A band-filling lower bound for the Hubbard model on the square lattice of plaquettes at n = 1/4

Spin-½ electrons move on an infinite two-dimensional lattice with sites A, B, C and D in each cell. Each cell's bonds, with the far end's cell offset in brackets, are of two types:
  α (in plaquettes): A–B, A–C, B–D, C–D, with t = 1
  β (between plaquettes): B–A(1,0), D–C(1,0), C–A(0,1), D–B(0,1), with t = 0.8
Each site has four bonds.

  H = −Σ_bonds t T_ij + Σ_sites U d_i,

with T_ij = Σ_σ (c†_iσ c_jσ + h.c.), n_i = n_i↑ + n_i↓ and d_i = n_i↑ n_i↓. Here U = 4. There are n = 1/4 electrons per site, or 1 per cell, and e is the ground-state energy per site. How well does Pauli's principle for the Hubbard operators bound e?

Bounds are rounded outwards (lower ones down, upper ones up). Gaps come from the printed numbers.

All sites are equivalent, so a ground state averaged over lattice symmetries and spin rotations has ⟨n_iσ⟩ = 1/8. Split c_σ into ξ_σ = c_σ(1 − n_−σ) and η_σ = c_σ n_−σ. Their mean anticommutators are 7/8 and 1/8, with no cross term. On a site Σ_σ η†η = 2d and ξ†η = 0, so for any μ and λ, H − μN is a quadratic form in (ξ, η). Each level ε of the hopping matrix gives it the block [[ε − μ, ε − λ], [ε − λ, ε − μ + 2]]. Since 0 ≤ A†A ≤ {A, A†} for any sum A of these operators, the matching block of occupations lies between 0 and diag(7/8, 1/8). Its least energy f is the sum of the negative eigenvalues of that diagonal matrix times the form's block. They solve E² − τE + D = 0, with τ the product's trace and D its determinant. With both spins,
  e ≥ 0.25μ + 2 avg f(ε),
where avg is the mean over the levels.

At wave vector k the levels solve ε⁴ − (6.56 + 3.2 cos k₁ + 3.2 cos k₂)ε² + 2.56 + 1.28 cos 2k₁ − 2.56 cos(k₁ + k₂) − 2.56 cos(k₁ − k₂) + 1.28 cos 2k₂ = 0. Let w sum the products of t over the walks of j steps from A to each site. By j:
    1: 1 on B, C; 0.8 on B(−1,0), C(0,−1). Σw² = 3.28.
    2: 3.28 on A; 2 on D; 1.6 on D(−1,0), D(0,−1); 1.28 on D(−1,−1); 0.8 on A(−1,0), A(0,−1), A(0,1), A(1,0). Σw² = 24.0768.
    3: 7.2 on B, C; 6.048 on B(−1,0), C(0,−1); 2.4 on C(−1,0), B(0,−1), B(0,1), C(1,0); 1.92 on B(−1,−1), C(−1,−1), B(−1,1), C(1,−1); 0.8 on C(0,1), B(1,0); 0.64 on B(−2,0), C(0,−2). Σw² ≈ 216.72.
    4: 24.0768 on A; 18.24 on D; 15.744 on D(−1,0), D(0,−1); 13.5168 on D(−1,−1); 10.496 on 4 sites; 3.84 on 4 sites; 3.2 on D(0,1), D(1,0); 2.56 on 4 sites; 2.048 on D(−2,−1), D(−1,−2); 0.64 on 4 sites. Σw² ≈ 2147.2.
The moment M_j = avg ε^j is (−1)^j w at the start, and M_2j = Σw². So M_2 = 3.28, M_4 = 24.0768, M_6 ≈ 216.72 and M_8 ≈ 2147.2, and odd ones vanish. Numbers marked ≈ are rounded from exact fractions, which the later steps use.

A site's |t| add up to 3.6, so x = ε/3.6 lies in [−1, 1], and any polynomial p(x) ≤ f there gives a bound. It suffices that p ≤ 0, p ≤ τ and p² − τp + D ≥ 0, which exact root isolation confirms. The mean of x^j is M_j/3.6^j, shown rounded where it is long.
  μ = −3.6, λ = −3.6: τ = ε + 3.85, D = 0.21875ε + 0.7875, p = −0.001, and −0.9 + 2(−0.001) gives e ≥ −0.9020.
  μ = −2.2, λ = −3: τ = ε + 2.45, D = 0.04375ε + 0.02625, p = −0.601x⁴ + 0.677x³ − 0.094x² − 0.054x − 0.005, and −0.55 + 2(−0.005 − 0.094 × 41/162 − 0.601 × 0.14335) gives e ≥ −0.7799.
  μ = −2.4, λ = −3: τ = ε + 2.65, D = 0.0875ε + 0.170625, p = −0.336x⁶ + 0.683x⁵ − 0.376x⁴ − 0.018x³ + 0.048x² − 0.002x − 0.003, and −0.6 + 2(−0.003 + 0.048 × 41/162 − 0.376 × 0.14335 − 0.336 × 0.099560) gives e ≥ −0.7565.
For the last, with each entry rounded from its exact value:
ε | τ | D | roots | f | p
−3.6 | −0.950 | −0.144 | −1.083, 0.133 | −1.083 | −1.330
−2.7 | −0.050 | −0.066 | −0.282, 0.232 | −0.282 | −0.308
−1.8 | 0.850 | 0.013 | 0.016, 0.834 | 0 | −0.038
−0.9 | 1.750 | 0.092 | 0.054, 1.696 | 0 | −0.001
0 | 2.650 | 0.171 | 0.066, 2.584 | 0 | −0.003
0.9 | 3.550 | 0.249 | 0.072, 3.478 | 0 | −0.002
1.8 | 4.450 | 0.328 | 0.075, 4.375 | 0 | −0.002
2.7 | 5.350 | 0.407 | 0.077, 5.273 | 0 | −0.002
3.6 | 6.250 | 0.486 | 0.079, 6.171 | 0 | −0.004

Upper bounds come from trial states. Uncorrelated sites, filled at random so as to minimize just the on-site terms, have energy 0. A Hartree–Fock state with no appreciable local spins and about equal densities on all sites gives e ≤ −0.6748. Separate strips holding 7/8 of the bonds, in matrix-product states of bond dimension 50, give e ≤ −0.6506. A gap is the distance from a lower bound to −0.6748, relative to the energy 0.6748 gained over the uncorrelated sites.

Higher degrees use longer walks:
highest degree allowed | μ | λ | lower bound | gap | seconds
2 | −3.6 | −3.6 | −0.9020 | 34% | 0.3
4 | −2.2 | −3 | −0.7799 | 16% | 0.2
6 | −2.4 | −3 | −0.7565 | 12% | 0.2
8 | −2.27 | −2.92 | −0.7415 | 9.9% | 0.2
12 | −2.28 | −2.82 | −0.7317 | 8.4% | 0.2
16 | −2.29 | −2.77 | −0.7287 | 8.0% | 0.3
24 | −2.26 | −2.72 | −0.7261 | 7.6% | 0.6

Bounding the two parts of H separately gives −0.7411 for the free band (at degree 24) and 0 for the on-site term, a gap of 9.8%. With λ = μ, so that no multiple of ξ†η = 0 is added to H − μ Σ c†c, degree 24 gives −0.7358 in place of −0.7261.

Anderson's bound instead spreads one cell of H − μN over equivalent terms of an operator h on the sites A00 B00 C00 D00 B01 C10, numbered from 1, and takes its lowest level over all particle numbers. Sites are named by position, so B10 is site B of cell (1,0). The best weights, at μ = −3.14, round to
  h = −1.19(T_12 + T_13)/2 − 2.81(T_24 + T_34)/2 − 3.2(T_45 + T_46)/2 + 1.33 d_1 + 4.83(d_2 + d_3)/2 + 6.76 d_4 + 3.08(d_5 + d_6)/2 + 1.01 n_1 + 3.42(n_2 + n_3)/2 + 5.38 n_4 + 2.75(n_5 + n_6)/2.
With 0, 1, 2, … electrons the lowest levels are about 0.00, −0.312, −0.312, 0.61, 1.86, 3.85, 5.99, 8.72, 11.71, 15.62, 19.62, 28.03, 41.12. The proved minimum gives e ≥ [−0.3119 − 3.14]/4 ≥ −0.8630.
Below, U varies, and new upper bounds are from mean-field states.
U | separate parts | degree 24 | cluster | upper bound
1 | −0.7411 | −0.7315 | −0.8876 | −0.7216
2 | −0.7411 | −0.7279 | −0.8777 | −0.7060
4 | −0.7411 | −0.7261 | −0.8630 | −0.6748
8 | −0.7411 | −0.7246 | −0.8455 | −0.6197
16 | −0.7411 | −0.7232 | −0.8294 | −0.5956
The cluster never beats the degree-24 bound here.

Result: −0.7261 ≤ e ≤ −0.6748, a gap of 7.6%. The lower bound comes from band filling at degree 24, by a separate certificate that is not shown.